Building a superpotential for a charge screened by an exponential cloud, one function at a time

In the continuum in three dimensions, H = −½∇² + V(r) in atomic units, with V(r) = −(1/r + 0.005)e^(−0.01r). Bound the lowest level E with ℓ = 0 and with ℓ = 1 by factorizing H. Errors are relative to the binding energy.

Bounds are rounded outwards (lower ones down, upper ones up). Errors come from the printed numbers, unless stated otherwise; those marked "under" are worst cases, rounded up.

For ℓ = 0 and any φ(r), let A = d/dr − 1/r + φ. On reduced radial functions H = ½A†A + L, where L = V + ½(φ′ + 2φ/r − φ²), so E ≥ inf L (Barta), as A†A ≥ 0. If the solution of Au = 0 has a finite norm and energy, it gives the upper bound ⟨L⟩. Maximizing inf L is a convex problem. Of 27 candidate terms, each step adds the one that does best and can be rounded and proved in interval arithmetic, with near ties going to the shorter formula. A few of the others, picked by rank, are compared with it, using unrounded and uncertified optima. The tables give each step's bounds, L at a few radii, and the time to round and prove the lower bound. Errors are measured from the middle of the node count's interval.

1. Alone, a constant leaves an error of 1.0%. Using 1/(5 + r) instead would make it 17 times as large, and using e^(−0.2r) instead would make it 20 times as large. With φ = 1, L = 1/r − 0.5 − e^(−0.01r)/r − 0.005e^(−0.01r) ≥ −0.5, tightest at r = ∞. Here u = r exp(−r).
2. Adding 1/(5 + r) removes 92% of the error. That gain would be 99% as large with e^(−0.2r), 54% with 1/r and under 1% with r e^(−r). With φ = 0.9953 + 0.028/(5 + r), L = 0.9953/r − 0.495311045 − e^(−0.01r)/r − 0.005e^(−0.01r) + 0.028/(r(5 + r)) − 0.0278684/(5 + r) − 0.014392/(5 + r)² ≥ −0.4954, tightest at r ≈ 0.90. Here u = r (5 + r)^(−0.028) exp(−0.9953r).
3. Adding r/(25 + r²) removes 95% of the error. That gain would be 99% as large with r e^(−0.2r), 87% with r/√(4 + r²) and under 1% with 1/r. With φ = 0.995 + 0.0256/(5 + r) + 0.01935r/(25 + r²), L = 0.995/r − 0.4950125 − e^(−0.01r)/r − 0.005e^(−0.01r) + 0.0256/(r(5 + r)) − 0.025472/(5 + r) + 0.029025/(25 + r²) − 0.01925325r/(25 + r²) − 0.01312768/(5 + r)² − 0.00049536r/((5 + r)(25 + r²)) − 0.01953721125r²/(25 + r²)² ≥ −0.49502, tightest at r ≈ 0.68 and 2.4.
4. Adding r e^(−r²) removes 61% of the error. That gain would be 97% as large with r/(1 + r²). With φ = 0.99499 + 0.02514/(5 + r) + 0.02023r/(25 + r²) + 0.000096r e^(−r²), φ′ = −0.02514/(5 + r)² − 0.02023(5 + r)(r − 5)/(25 + r²)² + 0.000096(1 − 2r²)e^(−r²) and L ≥ −0.4950079, tightest at r ≈ 0.31, 0.97 and 2.6.

A validated node count gives −0.495000248 < E < −0.495000246.
step | lower | error | upper | error | L(0.2) | L(0.66) | L(1.3) | L(2.4) | L(5) | time
1 | −0.5 | 1.0% | −0.4950002468 | under 3×10⁻⁷% | −0.4950 | −0.4950 | −0.4950 | −0.4950 | −0.4950 | 6 ms
2 | −0.4954 | 0.081% | −0.49500005 | 0.000040% | −0.49278 | −0.49531 | −0.49529 | −0.49472 | −0.49362 | 40 ms
3 | −0.49502 | 0.0040% | −0.4950002446 | under 7×10⁻⁷% | −0.494778 | −0.495019 | −0.495007 | −0.495020 | −0.494726 | 80 ms
4 | −0.4950079 | 0.0015% | −0.4950002450 | under 7×10⁻⁷% | −0.4950012 | −0.4950056 | −0.4950044 | −0.4950064 | −0.494749 | 0.2 s

Refitting without one term multiplies the final unrounded error by 200 (a constant), 660 (1/(5 + r)), 37 (r/(25 + r²)) and 2.5 (r e^(−r²)).

For ℓ = 1, L = V + ½(φ′ + 4φ/r − φ²).

1. Alone, a constant leaves an error of 4.2%. Using 1/(20 + r) instead would make it 2.1 times as large, and using e^(−0.05r) instead would make it 2.5 times as large. With φ = 0.5, L = 1/r − 0.125 − e^(−0.01r)/r − 0.005e^(−0.01r) ≥ −0.125, tightest at r = ∞. Here u = r² exp(−0.5r).
2. Adding 1/(20 + r) removes 96% of the error. That gain would be 99% as large with e^(−0.05r). With φ = 0.4903 + 0.23/(20 + r), L = 0.9806/r − 0.120197045 − e^(−0.01r)/r − 0.005e^(−0.01r) + 0.46/(r(20 + r)) − 0.112769/(20 + r) − 0.14145/(20 + r)² ≥ −0.12021, tightest at r ≈ 3.7 and ∞. Here u = r² (20 + r)^(−0.23) exp(−0.4903r).
3. Adding r/(400 + r²) removes 97% of the error. That gain would be 99.7% as large with r e^(−0.0025r²). With φ = 0.4899 + 0.206/(20 + r) + 0.1579r/(400 + r²), L = 0.9798/r − 0.120001005 − e^(−0.01r)/r − 0.005e^(−0.01r) + 0.412/(r(20 + r)) − 0.1009194/(20 + r) + 0.39475/(400 + r²) − 0.07735521r/(400 + r²) − 0.124218/(20 + r)² − 0.0325274r/((20 + r)(400 + r²)) − 0.170366205r²/(400 + r²)² ≥ −0.1200087, tightest at r ≈ 2.9 and 8.6.

A validated node count gives −0.120002415 < E < −0.120002414.
step | lower | error | upper | error | L(1) | L(2.8) | L(4.7) | L(7.3) | L(10) | time
1 | −0.125 | 4.2% | −0.1200024145 | under 5×10⁻⁷% | −0.1200 | −0.1200 | −0.1200 | −0.1200 | −0.1200 | 6 ms
2 | −0.12021 | 0.17% | −0.12000201 | 0.00034% | −0.11838 | −0.12014 | −0.12016 | −0.11987 | −0.11953 | 50 ms
3 | −0.1200087 | 0.0052% | −0.1200024140 | under 9×10⁻⁷% | −0.119883 | −0.1200085 | −0.1200030 | −0.1200067 | −0.1200050 | 80 ms

These factorizations alone put the excitation energy between 0.374991 and 0.375006.